Ground-state bootstrap of a ring of quartic oscillators

On the whole of ℝ⁴, with ħ = 1, H = ½(p_x² + p_y² + p_z² + p_w²) + V and
  V = 0.5(x² + y² + z² + w²) + 0.25(x⁴ + y⁴ + z⁴ + w⁴) + 2[(x − w)² + (x − y)² + (y − z)² + (z − w)²] − 0.5(x + y + z + w).
Bound the ground energy E₀ on both sides.

Bounds, including derived ones, are rounded outwards (lower ones down, upper ones up). Widths, growth factors and percentages come from the printed numbers, and keep two significant digits.

Expanded, V = 0.25x⁴ + 0.25y⁴ + 0.25z⁴ + 0.25w⁴ + 4.5x² − 4xy − 4xw + 4.5y² − 4yz + 4.5z² − 4zw + 4.5w² − 0.5x − 0.5y − 0.5z − 0.5w. The ground state is invariant under (y, w) → (w, y), (x, z) → (z, x) and (x, y, z, w) → (y, x, w, z). The partial derivatives of V are
  V_x = x³ + 9x − 4y − 4w − 0.5
  V_y = y³ − 4x + 9y − 4z − 0.5
  V_z = z³ − 4y + 9z − 4w − 0.5
  V_w = w³ − 4x − 4z + 9w − 0.5
Stationarity, ⟨[H, O]⟩ = 0, gives
  O = xp_x: ⟨p_x²⟩ = ⟨x⁴⟩ + 9⟨x²⟩ − 4⟨xy⟩ − 4⟨xw⟩ − 0.5⟨x⟩
  O = p_x: ⟨x³⟩ + 9⟨x⟩ − 4⟨y⟩ − 4⟨w⟩ − 0.5 = 0
So E₀ = ⟨ε⟩, with ε = 0.75x⁴ + 0.75y⁴ + 0.75z⁴ + 0.75w⁴ + 9x² − 8xy − 8xw + 9y² − 8yz + 9z² − 8zw + 9w² − 0.75x − 0.75y − 0.75z − 0.75w.

Every state has ⟨O†O⟩ ≥ 0, and the ground state also has ⟨O†[H, O]⟩ ≥ 0, as O cannot lower its energy. For O = ∂_x + W, with a polynomial W, these are ⟨P⟩ ≥ 0 and ⟨N⟩ ≥ 0, where
  P = xV_x + W² − W_x, N = ½V_xx − 2WV_x + 0.5|∇W|², and likewise in the other variables.

From above:
  O = ∂_x + 3.2x: N₁ = −6.4x⁴ − 56.1x² + 25.6xy + 25.6xw + 3.2x + 9.62
  O = ∂_y + 3.2y: N₂ = −6.4y⁴ + 25.6xy − 56.1y² + 25.6yz + 3.2y + 9.62
  O = ∂_z + 3.2z: N₃ = −6.4z⁴ + 25.6yz − 56.1z² + 25.6zw + 3.2z + 9.62
  O = ∂_w + 3.2w: N₄ = −6.4w⁴ + 25.6xw + 25.6zw − 56.1w² + 3.2w + 9.62
  −ε − 0.157N₁ − 0.157N₂ − 0.157N₃ − 0.157N₄ − 0.165V_x − 0.165V_y − 0.165V_z − 0.165V_w = 0.2548x⁴ + 0.2548y⁴ + 0.2548z⁴ + 0.2548w⁴ − 0.165x³ − 0.165y³ − 0.165z³ − 0.165w³ − 0.1923x² − 0.0384xy − 0.0384xw − 0.1923y² − 0.0384yz − 0.1923z² − 0.0384zw − 0.1923w² + 0.0826x + 0.0826y + 0.0826z + 0.0826w − 5.71136
This is −6 plus a sum of squares, whose exact Gram matrix has size 9.
Hence E₀ ≤ 6.

Give weight 1 to x, y, z and w and weight 2 to each momentum. Both conditions, for all O up to a total weight, and stationarity, for products of two such O, form a semidefinite program in the moments. Its least and greatest ⟨H⟩ bound E₀, and its duals are checked exactly. The width between the bounds is relative to the zero-point energy, E₀ − min V ≈ 5.86.

constraints | free moments | lower | upper | width | seconds
⟨V⟩ with position moments only | 16 | −0.4562 | none | — | 0.04
weight 2, without ⟨O†[H, O]⟩ ≥ 0 | 15 | 5.321 | none | — | 0.06
weight 2 (19 operators) | 22 | 5.321 | 5.52 | 0.034 | 0.1
weight 3 (55 operators) | 74 | 5.40328 | 5.4048 | 2.6×10⁻⁴ | 0.6
weight 4 (140 operators) | 174 | 5.40345341 | 5.4034553 | 3.2×10⁻⁷ | 6

Trial states give E₀ ≤ 5.755 (Hartree product) and E₀ ≤ 5.40345407 (15 oscillator states a variable). The bootstrap's upper bound passes the first at weight 2.

With constraints left out at weight 3, each bound's distance from the opposite end of the best interval, [5.40345341, 5.40345407], grows by the factor in brackets:

restriction | lower | upper
momenta appear in no product | 5.4021 (×7.8) | 5.451 (×35)
no O above weight 2 mixes variables | 5.4020 (×8.4) | 5.4091 (×4.2)
no O above weight 2 mixes three variables | 5.40327 (×1.1) | 5.4048 (×1.0)
⟨O†O⟩ only without momenta | 3.76 (×9400) | 5.441 (×28)
⟨O†[H, O]⟩ ≥ 0 only to weight 2, stationarity kept | 5.321 (×470) | 5.52 (×87)

The same constraints bound other means. The further columns are uncertified.

mean of | certified at weight 3 | a loose optimum at weight 2, without ⟨O†[H, O]⟩ ≥ 0 | Hartree product state
x | [0.29773, 0.29817] | 0.29 | 0.32
x² | [0.29028, 0.29076] | 0.30 | 0.26
xy | [0.15145, 0.15191] | 0.16 | 0.10
yw | [0.13095, 0.13141] | 0.14 | 0.10
x⁴ | [0.2301, 0.2317] | 0.16 | 0.18
p_x² | [1.48282, 1.48354] | 1.44 | 1.56

The covariance of x and y is in [0.06254, 0.06327], so they are correlated. A Gaussian with variances 0.16, 0.16, 0.16 and 0.16, centred at (0.32, 0.32, 0.32, 0.32), gives E₀ ≤ 5.756, above the best upper bound by 6.0% of the zero-point energy. The harmonic approximation min V + ½Σω, with min V ≈ −0.4561 and ω ≈ 1.241, 3.089, 3.089, 4.188, gives 5.3474, which is provably too low.